A spin-1 Coulomb problem with Rashba coupling, in a Zeeman field

In effective atomic units, H = ½p² + 1.5(S_xp_y − S_yp_x) − 0.1S_z − 1/r, with spin-1 matrices S. Enclose E, the second level with J_z = L_z + S_z = 1, in the 2D continuum.

Bounds, including intermediate ones, are rounded outwards (lower ones down, upper ones up), and each ε up to which W ≥ 0 is proved is rounded down. Gaps and percentages come from the printed numbers.

Without the attraction, H₀ has the lowest band ½p² − √((1.5p_y)² + (1.5p_x)² + 0.1²). At its minimum the spin makes an angle with the field whose cosine is 2/45, and the energy is E₀ = −1.5²/2 − 0.1²/4.5 ≈ −1.12722.

Giving 0.15p² to the attraction puts its second level in this sector, n = 3/2, at −(2/9)/0.3. Then the band of H₀ − 0.15p² starts at −1.5²/1.4 − 0.7·0.1²/4.5 ≥ −1.6087. Together, E ≥ −2.3495.

To prove E ≥ ε, show that H − ε has at most one negative eigenvalue. For a share t of the kinetic energy, write H − ε = [t(p² + λ²)/2 − 1/r] + W. The bracket is diagonal in the Sturmians, which are Coulomb functions with the common exponent λ and ⟨1/r⟩ = 1. Its entries are tλn − 1, with n = radial nodes + |m| + ½, so only the first few are negative. If W ≥ 0, then W ≥ WP(PWP)⁻¹PW for any projector P (Aronszajn), and with P on a few Sturmians that leaves a finite matrix.

Now P takes all Sturmians with n ≤ N. The upper bound is Rayleigh–Ritz's in the same shells, with its own λ, and both are checked in interval arithmetic.
N | functions | λ | t | lower | upper | gap/binding | seconds, given λ
3/2 | 3 | 2 | 0.23 | −1.93 | −0.3 | 4.9 | 0.009
5/2 | 6 | 1.8 | 0.21 | −1.77 | −0.81 | 2.9 | 0.009
9/2 | 12 | 1.8 | 0.15 | −1.57 | −1.34 | 0.69 | 0.009
13/2 | 18 | 1.8 | 0.124 | −1.492 | −1.434 | 0.17 | 0.01
19/2 | 27 | 1.8 | 0.116 | −1.4633 | −1.4577 | 0.017 | 0.01
27/2 | 39 | 1.8 | 0.115 | −1.460400 | −1.460211 | 5.7e-4 | 0.01
39/2 | 57 | 1.8 | 0.115 | −1.46030821 | −1.46030734 | 2.6e-6 | 0.02
55/2 | 81 | 1.8 | 0.11 | −1.46030781670 | −1.46030781613 | 1.7e-9 | 0.01
With E₀ = −2029/1800, the binding energy obeys 0.33308559390 ≤ E₀ − E ≤ 0.33308559448, and relative gaps use its lower end. The earlier lower bound falls short of the best upper one by 267% (shared kinetic energy).

At N = 27/2 and λ = 1.8, a small t leaves more Sturmians with tλn < 1, and a large t makes W ≥ 0 fail sooner:
t | 1/(tλ) | W ≥ 0 is proved up to ε = | lower
0.01 | 55.6 | −1.1548 | none found
0.03 | 18.5 | −1.2106 | none found
0.06 | 9.26 | −1.2961 | −1.46120
0.115 | 4.83 | −1.4595 | −1.460400
0.23 | 2.42 | −1.8354 | −1.836

The best Ritz function's moments (uncertified) are ⟨1/r⟩ ≈ 0.567, ⟨r⟩ ≈ 2.34, ⟨S_xp_y − S_yp_x⟩ ≈ −1.55 and ⟨S_z⟩ ≈ 0.113. The weights of abs(m) = 0, 1 and 2 are 0.3132, 0.4869 and 0.1999.

Other levels, bounded the same way:
sector | level | lower | upper | level − E ≥ | ≤
J_z = 0 | 1 | −3.83111 | −3.83087 | −2.37081 | −2.37056
J_z = 2 | 1 | −1.76335 | −1.76331 | −0.30305 | −0.30300
J_z = −1 | 1 | −3.18932 | −3.18931 | −1.72902 | −1.72900
J_z = 1 | 1 | −3.31275 | −3.31274 | −1.85245 | −1.85243

Varying the Zeeman field:
Zeeman field | E₀ | binding at least | at most
0 | −1.125 | 0.32686 | 0.32687
0.05 | −1013/900 | 0.32980 | 0.32981
0.1 | −2029/1800 | 0.33308 | 0.33309
0.2 | −2041/1800 | 0.34065 | 0.34066
0.4 | −2089/1800 | 0.35980 | 0.35981